A sum of squares for three coupled anharmonic coordinates

(a) A particle in three dimensions has H = −∇² + V with V = 2x⁴ + 9x²z² + z⁴/4 + x²y + 2y² (ħ²/2m = 1). E₀ is its lowest energy. Enclose E₀ between a sum of squares and a Gaussian.
(b) As in (a), with V = 2x⁴ + 9x²z² + z⁴/4 + x²y + 4y².
(c) As in (a), with V = 2x⁴ + 9x²z² + z⁴/4 + x²y + 9y².

Bounds are rounded outwards (lower ones down, upper ones up). Gaps and percentages come from the rounded numbers as printed.

(a) For any real vector field W, H = ΣAᵢ†Aᵢ + U with Aᵢ = ∂ᵢ + Wᵢ and U = V + div W − |W|². So E₀ ≥ min U.

W = (x, y, z) has div W = 3 and |W|² = x² + y² + z², so
  U = 2x⁴ + 9x²z² + z⁴/4 + x²y − x² + y² − z² + 3
    = 2(x² + z²/4 + y/4 − 1/2)² + (1/8)(z² − y − 2)² + 8x²z² + x² + 3y²/4 + 2
and E₀ ≥ 2.

W = (5x/4, 5y/4, 3z/4) has div W = 13/4 and |W|² = 25x²/16 + 25y²/16 + 9z²/16, so
  U = 2x⁴ + 9x²z² + z⁴/4 + x²y − 25x²/16 + 7y²/16 − 9z²/16 + 13/4
    = 2(x² + z²/4 + y/4 − 25/64)² + (1/8)(z² − y − 11/16)² + 8x²z² + (3/16)(y + 7/12)² + 8669/3072
and E₀ ≥ 8669/3072 > 2.82.

W = (7x/5, 2x²/5 + 7y/5, 4z/5) has div W = 18/5 and |W|² = 4x⁴/25 + 28x²y/25 + 49x²/25 + 49y²/25 + 16z²/25, so
  U = 46x⁴/25 + 9x²z² + z⁴/4 − 3x²y/25 − 49x²/25 + y²/25 − 16z²/25 + 18/5
    = (46/25)(x² + 25z²/92 − 3y/92 − 49/92)² + (21/184)(z² + y/7 − 247/525)² + 8x²z² + (1/28)(y − 17/25)² + 5693/1875
and E₀ ≥ 5693/1875 > 3.03.

Upper bound. Let ψ² be Gaussian with variances (α, β, δ) and mean (0, y₀, 0), so that its kinetic energy is 1/(4α) + 1/(4β) + 1/(4δ). Here ⟨V⟩ = 6α² + 9αδ + 3δ²/4 + y₀α + 2y₀² + 2β. With α = 1/5, β = 2/5, δ = 2/5 and y₀ = 0, E₀ ≤ (5/4 + 5/8 + 5/8) + (6/25 + 18/25 + 3/25 + 4/5) = 219/50 = 4.38.

So 3.03 ≤ E₀ ≤ 4.38, a gap of 32% of the zero-point energy. Numerically (uncertified) E₀ ≈ 4.243. On the same scale the lower bounds 2.00, 2.82 and 3.03 miss it by 53%, 34% and 29%, and the upper by 3.2%.

(b) W = (x, y, z) has div W = 3 and |W|² = x² + y² + z², so
  U = 2x⁴ + 9x²z² + z⁴/4 + x²y − x² + 3y² − z² + 3
    = 2(x² + z²/4 + y/4 − 1/2)² + (1/8)(z² − y − 2)² + 8x²z² + x² + 11y²/4 + 2
and E₀ ≥ 2.

W = (5x/4, 7y/4, 3z/4) has div W = 15/4 and |W|² = 25x²/16 + 49y²/16 + 9z²/16, so
  U = 2x⁴ + 9x²z² + z⁴/4 + x²y − 25x²/16 + 15y²/16 − 9z²/16 + 15/4
    = 2(x² + 5z²/16 + y/4 − 25/64)² + (7/128)(z² − 20y/7 − 19/28)² + 31x²z²/4 + (41/112)(y + 10/41)² + 2229/656
and E₀ ≥ 2229/656 > 3.39.

W = (4x/3, 11y/6, 5z/6) has div W = 4 and |W|² = 16x²/9 + 121y²/36 + 25z²/36, so
  U = 2x⁴ + 9x²z² + z⁴/4 + x²y − 16x²/9 + 23y²/36 − 25z²/36 + 4
    = 2(x² + z²/4 + y/4 − 4/9)² + (1/8)(z² − y − 1)² + 8x²z² + (7/18)(y + 1/4)² + 8957/2592
and E₀ ≥ 8957/2592 > 3.45.

W = (5x/3, x²/4 + 2y, z) has div W = 14/3 and |W|² = x⁴/16 + x²y + 25x²/9 + 4y² + z², so
  U = 31x⁴/16 + 9x²z² + z⁴/4 − 25x²/9 − z² + 14/3
    = (31/16)(x² + 32z²/93 − 200/279)² + (23/1116)(z² − 74/69)² + 23x²z²/3 + 755/207
and E₀ ≥ 755/207 > 3.64.

Upper bound. Here ⟨V⟩ = 6α² + 9αδ + 3δ²/4 + y₀α + 4y₀² + 4β. With α = 1/5, β = 1/4, δ = 2/5 and y₀ = 0, E₀ ≤ (5/4 + 1 + 5/8) + (6/25 + 18/25 + 3/25 + 1) = 991/200 < 4.96.

So 3.64 ≤ E₀ ≤ 4.96, a gap of 27% of the zero-point energy. Numerically (uncertified) E₀ ≈ 4.833. On the same scale the lower bounds 2.00, 3.39, 3.45 and 3.64 miss it by 59%, 30%, 29% and 25%, and the upper by 2.6%.

(c) W = (x, y, z) has div W = 3 and |W|² = x² + y² + z², so
  U = 2x⁴ + 9x²z² + z⁴/4 + x²y − x² + 8y² − z² + 3
    = 2(x² + z²/4 + y/4 − 1/2)² + (1/8)(z² − y − 2)² + 8x²z² + x² + 31y²/4 + 2
and E₀ ≥ 2.

W = (4x/3, 17y/6, 5z/6) has div W = 5 and |W|² = 16x²/9 + 289y²/36 + 25z²/36, so
  U = 2x⁴ + 9x²z² + z⁴/4 + x²y − 16x²/9 + 35y²/36 − 25z²/36 + 5
    = 2(x² + 5z²/16 + y/4 − 4/9)² + (7/128)(z² − 20y/7 − 80/63)² + 31x²z²/4 + (101/252)(y + 6/101)² + 36940/8181
and E₀ ≥ 36940/8181 > 4.51.

W = (5x/3, x²/6 + 3y, z) has div W = 17/3 and |W|² = x⁴/36 + x²y + 25x²/9 + 9y² + z², so
  U = 71x⁴/36 + 9x²z² + z⁴/4 − 25x²/9 − z² + 17/3
    = (71/36)(x² + 24z²/71 − 50/71)² + (7/284)(z² − 26/21)² + 23x²z²/3 + 293/63
and E₀ ≥ 293/63 > 4.65.

Upper bound. Here ⟨V⟩ = 6α² + 9αδ + 3δ²/4 + y₀α + 9y₀² + 9β. With α = 1/5, β = 1/6, δ = 2/5 and y₀ = 0, E₀ ≤ (5/4 + 3/2 + 5/8) + (6/25 + 18/25 + 3/25 + 3/2) = 1191/200 < 5.96.

So 4.65 ≤ E₀ ≤ 5.96, a gap of 22% of the zero-point energy. Numerically (uncertified) E₀ ≈ 5.836. On the same scale the lower bounds 2.00, 4.51 and 4.65 miss it by 66%, 23% and 20%, and the upper by 2.1%.